Electron capture from B⁴⁺ (n = 1) into Na¹⁰⁺ (n = 2)

An electron in ℝ³ has H = −½Δ − 11/r_A − 5/r_B in atomic units, with A and B fixed R apart. In ξ = (r_A+r_B)/R and η = (r_B−r_A)/R, the level 2pσ of NaB¹⁵⁺ has axial angular momentum m = 0, no node in ξ and one node in η, and 3dσ has one more in η (the names are those of the united atom). How close do their energies E come for 1.5 ≤ R ≤ 2.5?

Bounds are rounded outwards (lower ones down, upper ones up). Percentages and the tables' bounds on the gap come from the printed numbers.

A's n = 2 parabolic state with n₁ = 0, n₂ = 1 has E ≈ −121/8 − 5/R − 15/(11R²) − 30/(121R³), and B's n = 1 state with n₂ = 0 has E ≈ −25/2 − 11/R. To order 1/R these uncertified curves meet at 6/(21/8) = 2.29, and with all their terms at 2.00. Their combinations have 1 + 0 = 1 or 2 nodes in η.

With E = −2p²/R², 2r_Ar_B(H−E) is the sum of X = −∂(ξ²−1)∂ + p²(ξ²−1) − 16Rξ on ξ > 1 and Y = −∂(1−η²)∂ + p²(1−η²) − 6Rη on |η| < 1. Both levels use X's lowest eigenvalue α, with Y's second or third β. Those never coincide, so 2pσ and 3dσ can't cross. As α + β grows with p and vanishes at a level, the level is above a trial energy exactly when α + β > 0 there. On Laguerre and Legendre series, X and Y are diagonal plus a sum of squares. Dropping the squares beyond a cut gives exact floors under α and β, and zeroing the coefficients beyond it gives ceilings.
At R = 2.03 and p = 6.08, 2pσ has α ≤ −22.11 and β ≤ 22.05, so α + β ≤ −0.06, and 3dσ has α ≥ −22.113 and β ≥ 22.138, so α + β ≥ 0.025. In Y, 36.97(1−η²) − 12.18η crests at η = −0.16 with the value 38.0, 16.0 above 2pσ's β ≈ 22.0, so the electron has to tunnel from B to A.

At 2.03, cuts at N Laguerre and L Legendre terms give:
N | L | 2pσ | 3dσ | apart by at least | time
2 | 4 | [−75.7, −17.3] | [−45.3, −13.5] | overlap | 6 ms
2 | 6 | [−22.1, −17.9] | [−19.0, −16.9] | overlap | 6 ms
2 | 8 | [−18.53, −17.97] | [−17.97, −17.86] | overlap | 6 ms
2 | 10 | [−18.012, −18.000] | [−17.922, −17.912] | 0.078 | 7 ms
3 | 12 | [−18.0013, −18.0011] | [−17.9136, −17.9134] | 0.0875 | 6 ms

From 1.5 to 2.5 the two trade places. The last column has each one's probability (uncertified) of being on B's side of the crest in Y's potential.
R | 2pσ | 3dσ | gap ≤ | on B
1.5 | [−20.05, −20.04] | [−19.06, −19.05] | 1.0 | 0.85, 0.15
1.9 | [−18.36, −18.35] | [−18.17, −18.16] | 0.20 | 0.83, 0.17
1.97 | [−18.16, −18.15] | [−18.04, −18.03] | 0.13 | 0.69, 0.31
2.03 | [−18.00113, −18.00112] | [−17.91347, −17.91346] | 0.0877 | 0.38, 0.62
2.1 | [−17.87, −17.86] | [−17.76, −17.75] | 0.12 | 0.08, 0.92
2.2 | [−17.72, −17.71] | [−17.52, −17.51] | 0.21 | 0.01, 0.99
2.5 | [−17.37, −17.36] | [−16.92, −16.91] | 0.46 | <0.01, >0.99

A table says nothing between its rows, but the product RE falls as R grows, by the virial theorem. So on a stretch [x, y] the gap is at least (y × 3dσ's floor at y − x × 2pσ's ceiling at x)/y. For instance,
on [2.446, 2.5], (2.446×17.42 − 2.5×16.92)/2.5 ≥ 0.123;
on [2.399, 2.446], (2.399×17.47 − 2.446×17.01)/2.446 ≥ 0.124;
on [2.358, 2.399], (2.358×17.51 − 2.399×17.1)/2.399 ≥ 0.110;
on [2.0302, 2.0346], (2.0302×18 − 2.0346×17.904)/2.0346 ≥ 0.0570;
on [2.0257, 2.0302], (2.0257×18.01 − 2.0302×17.914)/2.0302 ≥ 0.0560;
on [2.0211, 2.0257], (2.0211×18.021 − 2.0257×17.923)/2.0257 ≥ 0.0570;
on [1.514, 1.589], (1.514×19.96 − 1.589×18.83)/1.589 ≥ 0.187;
on [1.5, 1.514], (1.5×20.04 − 1.514×19.02)/1.514 ≥ 0.834.
58 stretches prove a gap of at least 0.0500, 124 stretches (1.0 s) prove 0.0800, and 264 stretches (2.8 s) prove 0.0860. So the least gap is in [0.0860, 0.0877], which fixes it to 2.0%; its top end is 0.70% of B⁴⁺'s n = 1 binding energy.

The slopes of the two series differ by 6/R² − 2.73/R³ − 0.744/R⁴ = 1.09 at R = 2.03. With that, Landau–Zener theory (no bound) gives even odds of capture in one passage at the radial speed π(0.0877)²/(2 ln 2 × 1.09) = 0.016.